Barta's bound for the Heisenberg model on a 19-site fragment of the simple cubic lattice

For 19 spins 1/2, H = Σ Sᵢ·Sⱼ over 32 bonds: 1–2, 1–7, 2–3, 2–4, 2–10, 3–5, 3–11, 4–5, 4–13, 5–14, 6–7, 6–9, 6–15, 7–8, 7–10, 7–16, 8–11, 9–10, 9–12, 9–17, 10–11, 10–13, 10–18, 11–14, 12–13, 13–14, 13–19, 15–16, 15–17, 16–18, 17–18, 18–19. Bound the lowest energy E with total Sᶻ = 3/2, and the step from E to the lowest energy with Sᶻ = 5/2.

Bounds are rounded outwards (lower ones down, upper ones up) unless marked “about”. Errors and the step's range come from the printed bounds.

Rotating the sublattice {2,5,7,9,11,13,15,18} by π about z (Marshall) makes every exchange element −1/2, so E ≥ min Hψ/ψ for any ψ > 0 on the 75,582 configurations with 8 spins down. By Lieb–Mattis the ground state has spin (11 − 8)/2 = 3/2, so E is its energy. If a counts antiparallel bonds, ψ = 1 has Hψ/ψ = 8 − a. As a is at most 32 and averages 32×2×8×11/(19×18) = 2816/171, −24 ≤ E ≤ −8.467.

Take ψ = tᵃ with t = 1.23. Exchanging an antiparallel bond's spins adds −½t^(the change in a) to the diagonal energy. The worst configuration at 12 of the 24 values of a:
a | configurations | down spins of the worst | Hψ/ψ
32 | 1 | {2,5,7,9,11,13,15,18} | −8 − ½(10t⁻⁴ + 12t⁻⁵ + 4t⁻⁶ + 4t⁻⁸ + 2t⁻⁹) ≥ −13.431
27 | 24 | {2,5,7,9,11,13,16,17} | −5.5 − ½(2t + 2 + t⁻¹ + 2t⁻² + 3t⁻³ + 6t⁻⁴ + 6t⁻⁵ + 4t⁻⁶ + t⁻⁷) ≥ −12.675
25 | 110 | {2,5,6,10,11,13,16,17} | −4.5 − ½(t + 4 + 2t⁻¹ + 2t⁻² + 8t⁻³ + 8t⁻⁴) ≥ −12.487
23 | 532 | {2,5,7,9,10,11,15,18} | −3.5 − ½(t⁹ + 2 + 2t⁻¹ + 4t⁻² + 8t⁻³ + 6t⁻⁴) ≥ −13.318
21 | 2360 | {2,5,7,8,9,10,15,18} | −2.5 − ½(t⁷ + t⁴ + t² + 3 + 3t⁻¹ + 5t⁻² + 4t⁻³ + 3t⁻⁴) ≥ −12.633
19 | 7026 | {2,5,6,7,9,10,11,18} | −1.5 − ½(t⁹ + t⁴ + t² + t + 2 + 6t⁻¹ + 4t⁻² + 2t⁻³ + t⁻⁴) ≥ −12.755
17 | 11,228 | {2,4,8,9,10,11,13,15} | −0.5 − ½(t⁶ + t⁵ + t⁴ + t³ + t² + 4t + 2 + 3t⁻¹ + 3t⁻²) ≥ −12.142
15 | 10,234 | {2,3,6,7,9,10,11,18} | 0.5 − ½(t⁹ + 2t⁴ + 2t³ + t² + t + 4 + 4t⁻¹) ≥ −11.870
13 | 4984 | {2,3,4,9,10,11,17,18} | 1.5 − ½(t⁷ + t⁵ + 2t⁴ + 3t³ + 5t² + 1) ≥ −11.400
11 | 1106 | {1,2,3,6,7,9,10,11} | 2.5 − ½(t⁷ + t⁶ + t⁵ + 3t⁴ + 2t³ + t² + t + 1) ≥ −9.935
9 | 102 | {1,2,4,6,7,8,15,16} | 3.5 − ½(t⁷ + 2t⁵ + 4t⁴ + t³ + t²) ≥ −7.710
7 | 22 | {1…5,12,13,14} | 4.5 − ½(t⁶ + 2t⁵ + t⁴ + 3t³) ≥ −3.983
The other values of a give at least −13.095, so E ≥ −13.431. Raising t worsens the row a = 23, and lowering it a = 32. Numerically, those values of a hold 7.6% and 18% of the true state's weight.

For comparison, H is the sum of the stars of 3, 4 and 5 bonds around {2,5,7,9,11,13,15,18}, with the minima −(3 + 2)/4, −(4 + 2)/4 and −(5 + 2)/4, so E ≥ −2×1.25 − 4×1.5 − 2×1.75 = −12.

The eigenvector certifies −11.23884 ≤ E ≤ −11.23883. Barta's and Rayleigh's bounds, each optimized, with parameters counted after symmetry and errors relative to that upper end:
  tᵃ (1 parameter, 0.3 s): −13.357 (19%) and −10.542 (6.2%)
  a factor per bond and site (15 parameters, 0.9 s): −12.065 (7.4%) and −10.861 (3.4%)
  + pairs at distance 2 (31 parameters, 2 s): −11.899 (5.9%) and −11.007 (2.1%)
  + all pairs (47 parameters, 3 s): −11.799 (5.0%) and −11.072 (1.5%)
Rayleigh's best t is about 1.345, and at its unrounded value Barta's bound is about −17.5.

With 7 spins down, such functions give [−10.881, −10.123]. So by them alone the step lies between −10.881 + 11.072 = 0.191 and −10.123 + 11.799 = 1.676. That sector's eigenvector certifies [−10.19929, −10.19928], and the two eigenvectors narrow the difference to [1.03954, 1.03956].